Charge transfer with four strictly correlated electrons on 9 sites of a square lattice

A finite lattice model has four electrons, at most one per site. The sites are A (0,0), B (1,0), C (2,0), D (0,1), E (1,1), F (0,2), G (1,2), H (2,2), J (3,2):

  A B C
  D E
  F G H J

The softened Coulomb pair energy 240/(r + 1) is rounded to w = 120, 99, 80, 74, 63, 60, 58, 52 at squared distances r² = 1, 2, 4, 5, 8, 9, 10, 13. For 0 ≤ x ≤ 0.9 the mean occupations are ρ = A 0.4, B 0.9 − x, C 0.5, D x, E 0.5, F x, G 0.9 − x, H 0.3, J 0.5. A plan is a mixture of configurations (lists of occupied sites) with these means, and V(x) is the least mean repulsion of any plan.

The pair energies are
    B   C   D   E   F   G   H   J
A 120  80 120  99  80  74  63  52
B     120  99 120  74  80  74  63
C          74  99  63  74  80  74
D             120 120  99  74  58
E                  99 120  99  74
F                     120  80  60
G                         120  80
H                             120

Lower bounds. For a potential u on the sites, let c be the least of repulsion minus summed u over the 126 configurations. Averaging over a plan gives V(x) ≥ c + Σ u_i ρ_i(x), a line of slope u_D + u_F − u_B − u_G. Each u below is optimal at the stated x, and a configuration that attains c is in brackets.
1. At x = 0, u = (59, 126, 76, 60, 127, 31, 88, 62, 0) has c = 531 − 335 = 196 (ABGH) and Σuρ = 336.3 − 123x, so V ≥ 532.3 − 123x.
2. At x = 0.9, u = (85, 69, 44, 152, 126, 93, 80, 42, 0) has c = 521 − 361 = 160 (ACDG) and Σuρ = 265.7 + 96x, so V ≥ 425.7 + 96x.
3. Lines 1 and 2 cross at x ≈ 0.49, where u = (51, 77, 56, 88, 125, 62, 88, 51, 0) has c = 520 − 294 = 226 (ACEF) and Σuρ = 274.7 − 15x, so V ≥ 500.7 − 15x.
4. Lines 1 and 3 cross at x ≈ 0.29, where u = (44, 92, 57, 54, 112, 35, 82, 56, 0) has c = 469 − 218 = 251 (ABGJ) and Σuρ = 275.5 − 85x, so V ≥ 526.5 − 85x.
5. Lines 2 and 3 cross at x ≈ 0.68, where u = (72, 86, 56, 127, 131, 76, 81, 47, 0) has c = 521 − 336 = 185 (ACDG) and Σuρ = 286.7 + 36x, so V ≥ 471.7 + 36x.
6. Lines 1 and 4 cross at x ≈ 0.15, where u = (50, 108, 67, 60, 118, 31, 88, 62, 0) has c = 531 − 308 = 223 (ABGH) and Σuρ = 307.5 − 105x, so V ≥ 530.5 − 105x.
7. Lines 3 and 4 cross at x ≈ 0.37, where u = (40, 85, 64, 66, 114, 40, 77, 51, 0) has c = 546 − 295 = 251 (ACEG) and Σuρ = 266.1 − 56x, so V ≥ 517.1 − 56x.
8. Lines 3 and 5 cross at x ≈ 0.57, where u = (51, 76, 56, 96, 125, 70, 89, 51, 0) has c = 520 − 302 = 218 (ACEF) and Σuρ = 274.7 + x, so V ≥ 492.7 + x.
9. Lines 2 and 5 cross at x ≈ 0.77, where u = (68, 70, 44, 135, 127, 76, 81, 43, 0) has c = 521 − 328 = 193 (ACDG) and Σuρ = 261.5 + 60x, so V ≥ 454.5 + 60x.
10. Lines 4 and 7 cross at x ≈ 0.32, where u = (38, 83, 57, 57, 112, 38, 82, 56, 0) has c = 546 − 289 = 257 (ACEG) and Σuρ = 265 − 70x, so V ≥ 522 − 70x.
11. Lines 5 and 9 cross at x ≈ 0.72, where u = (72, 78, 48, 135, 131, 76, 81, 47, 0) has c = 521 − 336 = 185 (ACDG) and Σuρ = 275.5 + 52x, so V ≥ 460.5 + 52x.

Upper bounds. At both ends, and wherever the highest line changes, a plan attains it:
x = 0: 0.3 ABGJ + 0.2 BCEG + 0.2 BCGH + 0.2 BEGJ + 0.1 ACEH costs 0.3·469 + 0.2·613 + 0.2·548 + 0.2·537 + 0.1·520 = 532.3.
Lines 1 and 6, x = 1.8/18 = 0.1: 0.3 BEGJ + 0.2 ABGJ + 0.1 ACEG + 0.1 ACEH + 0.1 BCDG + 0.1 BCFH + 0.1 BCGH costs 0.3·537 + 0.2·469 + 0.1·546 + 0.1·520 + 0.1·546 + 0.1·491 + 0.1·548 = 520.
Lines 6 and 4, x = 4/20 = 0.2: 0.2 ACEG + 0.2 BCFH + 0.2 BDGJ + 0.2 BEGJ + 0.1 ABGJ + 0.1 ACEH costs 0.2·546 + 0.2·491 + 0.2·479 + 0.2·537 + 0.1·469 + 0.1·520 = 509.5.
Lines 4 and 10, x = 4.5/15 = 0.3: 0.3 BDGJ + 0.2 ACEG + 0.1 ACEH + 0.1 ACGJ + 0.1 BCFH + 0.1 BEFH + 0.1 BEFJ costs 0.3·479 + 0.2·546 + 0.1·520 + 0.1·434 + 0.1·491 + 0.1·546 + 0.1·490 = 501.
Lines 10 and 7, x = 4.9/14 = 0.35: 0.35 BDGJ + 0.2 ACEG + 0.15 BEFJ + 0.1 ACEH + 0.1 ACFH + 0.05 BCFH + 0.05 CEFH costs 0.35·479 + 0.2·546 + 0.15·490 + 0.1·520 + 0.1·446 + 0.05·491 + 0.05·520 = 497.5.
Lines 7 and 3, x = 16.4/41 = 0.4: 0.3 BDGJ + 0.2 ACEG + 0.2 ACFH + 0.2 BEFJ + 0.1 CDEH costs 0.3·479 + 0.2·546 + 0.2·446 + 0.2·490 + 0.1·546 = 494.7.
Lines 3 and 8, x = 8/16 = 0.5: 0.4 BDGJ + 0.2 ACEF + 0.1 ACFH + 0.1 AEFJ + 0.1 CDEH + 0.1 CEFH costs 0.4·479 + 0.2·520 + 0.1·446 + 0.1·464 + 0.1·546 + 0.1·520 = 493.2.
Lines 8 and 5, x = 21/35 = 0.6: 0.3 BDGJ + 0.2 ACEF + 0.2 AEFJ + 0.2 CDFH + 0.1 CDEH costs 0.3·479 + 0.2·520 + 0.2·464 + 0.2·491 + 0.1·546 = 493.3.
Lines 5 and 11, x = 11.2/16 = 0.7: 0.3 AEFJ + 0.2 CDFH + 0.1 ACDG + 0.1 BDFJ + 0.1 BDGJ + 0.1 CDEF + 0.1 CDEH costs 0.3·464 + 0.2·491 + 0.1·521 + 0.1·474 + 0.1·479 + 0.1·575 + 0.1·546 = 496.9.
Lines 11 and 9, x = 6/8 = 0.75: 0.3 CDFH + 0.25 AEFJ + 0.15 CDEF + 0.1 ADEJ + 0.1 BDGJ + 0.05 ACDG + 0.05 BDFJ costs 0.3·491 + 0.25·464 + 0.15·575 + 0.1·523 + 0.1·479 + 0.05·521 + 0.05·474 = 499.5.
Lines 9 and 2, x = 28.8/36 = 0.8: 0.3 CDFH + 0.2 AEFJ + 0.1 ACDG + 0.1 ADEJ + 0.1 BDFJ + 0.1 CDEF + 0.1 DEFJ costs 0.3·491 + 0.2·464 + 0.1·521 + 0.1·523 + 0.1·474 + 0.1·575 + 0.1·531 = 502.5.
x = 0.9: 0.3 CDFH + 0.2 ADFJ + 0.2 CDEF + 0.1 ADEJ + 0.1 AEFJ + 0.1 DEFJ costs 0.3·491 + 0.2·490 + 0.2·575 + 0.1·523 + 0.1·464 + 0.1·531 = 512.1.
Mixing neighbouring plans attains it in between, so V is exact throughout. Its greatest sag below its end-to-end chord is 28.62, and relative to that the largest gap was 73% with 2 lines, 19% with 3 or 4, 4.5% with 5 or 6, 4.2% with 7 or 8, 1.3% with 9 and 0.93% with 10.

At a kink two potentials are optimal, so their difference stops a combination of counts n from fluctuating:
x | slope | in every optimal plan
0.1 | −123 → −105 | 2n(B) + n(ACE) = 3
0.2 | −105 → −85 | 5n(F) + 3n(J) − 2n(C) − 5n(B) = −2, and also n(GH) = 1
0.3 | −85 → −70 | n(DF) − 2n(A) − 3n(B) = −2, and also n(AB) = 1
0.35 | −70 → −56 | 7n(D) + 5n(C) − 2n(J) − 7n(GH) = −2
0.4 | −56 → −15 | 11n(DF) − 11n(HJ) − 19n(BC) = −19, and also n(BC) = 1
0.5 | −15 → 1 | 8n(DF) + n(G) − n(B) = 8, and also n(DF) = 1
0.6 | 1 → 36 | 31n(D) + 21n(A) + 10n(B) + 6n(EF) − 4n(H) − 8n(G) = 33, and also n(AD) = 1
0.7 | 36 → 52 | n(D) − n(BC) = 0
0.75 | 52 → 60 | n(DFGJ) − n(B) = 2
0.8 | 60 → 96 | 18n(ADF) + n(CJ) = 37
For any bias b between −56 and −15, V(x) − bx is least at x = 0.4.